Bounds without integrals for a linear-plus-quadratic potential in three dimensions

(a) A particle in three dimensions has H = −∇² + V with V = r²/4 − r/4 (ħ²/2m = 1). E₀ is its lowest energy. Enclose E₀ between the extremes of local energies.
(b) As in (a), with V = r²/2 − r/4.
(c) As in (a), with V = 4r² − r/4.

Bounds are rounded outwards (lower ones down, upper ones up). Gaps and percentages come from the rounded numbers as printed.

(a) The ground state has no node, so work among radial states. Here ∇²ψ = ψ″ + 2ψ′/r, with weight r².

The positive function φ = exp(−∫W dr) has the local energy U = Hφ/φ = V + div W − W², where div W = W′ + 2W/r. Barta's inequality gives E₀ ≥ inf U. If φ has finite energy, its energy is an average of U, so E₀ ≤ sup U too.

With W = ar, U = (1/4 − a²)r² − r/4 + 3a, and inf U is largest near a = 0.428. For W = 5r/12,
  div W = 5/4 and W² = 25r²/144
  U = 11r²/144 − r/4 + 5/4
  U − 23/22 = 11r²/144 − r/4 + 9/44 = (11/144)(r − 18/11)² ≥ 0
so E₀ ≥ 23/22 > 1.045.

The same form can make sup U small instead. For W = r/2,
  div W = 3/2 and W² = r²/4
  U = 3/2 − r/4
  3/2 − U = r/4 ≥ 0
so E₀ ≤ 3/2 = 1.5. Here φ = e^(−r²/4) decays.

So 1.045 ≤ E₀ ≤ 1.500, a gap of 40% of the zero-point energy (1.15). Numerically (uncertified) E₀ ≈ 1.0863. On the same scale the lower bound misses it by 3.6%, and the upper by 36%.

(b) With W = ar, U = (1/2 − a²)r² − r/4 + 3a, and inf U is largest near a = 0.646. For W = 13r/20,
  div W = 39/20 and W² = 169r²/400
  U = 31r²/400 − r/4 + 39/20
  U − 271/155 = 31r²/400 − r/4 + 25/124 = (31/400)(r − 50/31)² ≥ 0
so E₀ ≥ 271/155 > 1.748.

The same form can make sup U small instead. For W = 18r/25,
  div W = 54/25 and W² = 324r²/625
  U = −23r²/1250 − r/4 + 54/25
  13/6 − U = 23r²/1250 + r/4 + 1/150 ≥ 0
so E₀ ≤ 13/6 < 2.167. Here φ = e^(−9r²/25) decays.

So 1.748 ≤ E₀ ≤ 2.167, a gap of 23% of the zero-point energy (1.81). Numerically (uncertified) E₀ ≈ 1.7787. On the same scale the lower bound misses it by 1.7%, and the upper by 21%.

(c) With W = ar, U = (4 − a²)r² − r/4 + 3a, and inf U is largest near a = 1.96. For W = 49r/25,
  div W = 147/25 and W² = 2401r²/625
  U = 99r²/625 − r/4 + 147/25
  U − 289/50 = 99r²/625 − r/4 + 1/10 = (5/32)(r − 4/5)² + 43r²/20000 ≥ 0
so E₀ ≥ 289/50 = 5.78.

The same form can make sup U small instead. For W = 2r,
  div W = 6 and W² = 4r²
  U = 6 − r/4
  6 − U = r/4 ≥ 0
so E₀ ≤ 6. Here φ = e^(−r²) decays.

So 5.780 ≤ E₀ ≤ 6.000, a gap of 3.8% of the zero-point energy (5.80). Numerically (uncertified) E₀ ≈ 5.7997. On the same scale the lower bound misses it by 0.34%, and the upper by 3.5%.